Local energies for the spin-1/2 XXZ model on a tree of six sites

The bonds ⟨ij⟩ are 1–2, 2–3, 2–4, 4–5, 4–6. H = Σ J [SᵢˣSⱼˣ + SᵢʸSⱼʸ + Δ SᵢᶻSⱼᶻ], in the sector whose total Sᶻ is N below its maximum. Enclose the lowest eigenvalue E₀ for
  (a) N = 2; J = 4; Δ = 2
  (b) N = 2; J = 4; Δ = 1
  (c) N = 2; J = 8 on 2–4 and 4 elsewhere; Δ = 4

Bounds are rounded outwards (lower ones down, upper ones up). Percentages come from the rounded numbers as printed.

(a) Turn sites 1, 3 and 4 by π about z, which reverses the sign of the transverse terms (Marshall). No off-diagonal element is positive, so by Perron–Frobenius some ground state is nonnegative and has every symmetry. Up to the site permutations (1 5 3 6)(2 4) and (1 3), the amplitudes (with their weights) are ψ₁ on ↓↓↑↑↑↑ (4), ψ₂ on ↓↑↓↑↑↑ (2), ψ₃ on ↓↑↑↓↑↑ (4), ψ₄ on ↓↑↑↑↓↑ (4), ψ₅ on ↑↓↑↓↑↑ (1). The weight w counts the configurations that share an amplitude. H is symmetric for the squared norm Σ wψ², and ⟨H⟩ = Σ wψ(Hψ)/Σ wψ². On the amplitudes, H acts as
  (Hψ)₁ = 2ψ₁ − 2ψ₂ − 2ψ₃
  (Hψ)₂ = −4ψ₁ + 2ψ₂
  (Hψ)₃ = −2ψ₁ − 6ψ₃ − 4ψ₄ − 2ψ₅
  (Hψ)₄ = −4ψ₃ + 2ψ₄
  (Hψ)₅ = −8ψ₃ − 6ψ₅
The row sums are −2, −2, −14, −2, −14, so E₀ ≥ −14 (Gershgorin).

For any positive ψ, the lowest level is a weighted average of the entry-by-entry ratios Hψ/ψ, as the overlap of ψ with that nonnegative ground state shows. So the least ratio is a lower bound (Barta), while ⟨H⟩ is an upper bound. ψ = (1, 1, 3, 1, 5) gives Hψ = (−6, −2, −34, −10, −54), with ratios of about −6, −2, −11.33, −10, −10.8. The least gives E₀ ≥ −34/3 ≥ −11.3334, and ⟨H⟩ = (−24 − 4 − 408 − 40 − 270)/(4 + 2 + 36 + 4 + 25) = −746/71 ≤ −10.5070.

ψ = (2, 1, 12, 4, 20) gives Hψ = (−22, −6, −132, −40, −216), with ratios −11, −6, −11, −10, −10.8. The least gives E₀ ≥ −11, and ⟨H⟩ = (−176 − 12 − 6336 − 640 − 4320)/(16 + 2 + 576 + 64 + 400) = −5742/529 ≤ −10.8544.

ψ = (8, 3, 48, 15, 79) gives Hψ = (−86, −26, −522, −162, −858), with ratios of about −10.75, −8.67, −10.875, −10.8, −10.86. The least gives E₀ ≥ −87/8 = −10.875, and ⟨H⟩ = (−2752 − 156 − 100224 − 9720 − 67782)/(256 + 18 + 9216 + 900 + 6241) ≤ −10.8612.

Hence −10.875 ≤ E₀ ≤ −10.8612, a gap of 0.28% of the trial energy's depth below the best unsymmetrized configuration (at −6). Numerically (uncertified) E₀ ≈ −10.8618, so the lower bound has 96% of the slack.

(b) Now
  (Hψ)₁ = ψ₁ − 2ψ₂ − 2ψ₃
  (Hψ)₂ = −4ψ₁ + ψ₂
  (Hψ)₃ = −2ψ₁ − 3ψ₃ − 4ψ₄ − 2ψ₅
  (Hψ)₄ = −4ψ₃ + ψ₄
  (Hψ)₅ = −8ψ₃ − 3ψ₅
The row sums are −3, −3, −11, −3, −11, so E₀ ≥ −11.

ψ = (1, 1, 2, 1, 3) gives Hψ = (−5, −3, −18, −7, −25), with ratios of about −5, −3, −9, −7, −8.33. The least gives E₀ ≥ −9, and ⟨H⟩ = (−20 − 6 − 144 − 28 − 75)/(4 + 2 + 16 + 4 + 9) = −39/5 = −7.8.

ψ = (2, 1, 7, 3, 11) gives Hψ = (−14, −7, −59, −25, −89), with ratios of about −7, −7, −8.43, −8.33, −8.09. The least gives E₀ ≥ −59/7 ≥ −8.4286, and ⟨H⟩ = (−112 − 14 − 1652 − 300 − 979)/(16 + 2 + 196 + 36 + 121) = −3057/371 ≤ −8.2398.

ψ = (11, 5, 44, 19, 67) gives Hψ = (−87, −39, −364, −157, −553), with ratios of about −7.91, −7.8, −8.27, −8.26, −8.25. The least gives E₀ ≥ −91/11 ≥ −8.2728, and ⟨H⟩ = (−3828 − 390 − 64064 − 11932 − 37051)/(484 + 50 + 7744 + 1444 + 4489) ≤ −8.2517.

Hence −8.2728 ≤ E₀ ≤ −8.2517, a gap of 0.40% of the trial energy's depth below the best unsymmetrized configuration (at −3). Numerically E₀ ≈ −8.2524, so the lower bound has 97% of the slack.

(c) Now
  (Hψ)₁ = −2ψ₂ − 4ψ₃
  (Hψ)₂ = −4ψ₁ + 8ψ₂
  (Hψ)₃ = −4ψ₁ − 16ψ₃ − 4ψ₄ − 2ψ₅
  (Hψ)₄ = −4ψ₃ + 8ψ₄
  (Hψ)₅ = −8ψ₃ − 8ψ₅
The row sums are −6, 4, −26, 4, −16, so E₀ ≥ −26.

ψ = (1, 1, 4, 1, 3) gives Hψ = (−18, 4, −78, −8, −56), with ratios of about −18, 4, −19.5, −8, −18.67. The least gives E₀ ≥ −39/2 = −19.5, and ⟨H⟩ = (−72 + 8 − 1248 − 32 − 168)/(4 + 2 + 64 + 4 + 9) = −1512/83 ≤ −18.2168.

ψ = (3, 1, 13, 2, 10) gives Hψ = (−54, −4, −248, −36, −184), with ratios of about −18, −4, −19.08, −18, −18.4. The least gives E₀ ≥ −248/13 ≥ −19.0770, and ⟨H⟩ = (−648 − 8 − 12896 − 288 − 1840)/(36 + 2 + 676 + 16 + 100) = −1568/83 ≤ −18.8915.

ψ = (13, 2, 60, 9, 44) gives Hψ = (−244, −36, −1136, −168, −832), with ratios of about −18.77, −18, −18.93, −18.67, −18.91. The least gives E₀ ≥ −284/15 ≥ −18.9334, and ⟨H⟩ = (−12688 − 144 − 272640 − 6048 − 36608)/(676 + 8 + 14400 + 324 + 1936) = −5127/271 ≤ −18.9188.

Hence −18.9334 ≤ E₀ ≤ −18.9188, a gap of 0.50% of the trial energy's depth below the best unsymmetrized configuration (at −16). Numerically E₀ ≈ −18.9189, so the lower bound has over 99% of the slack.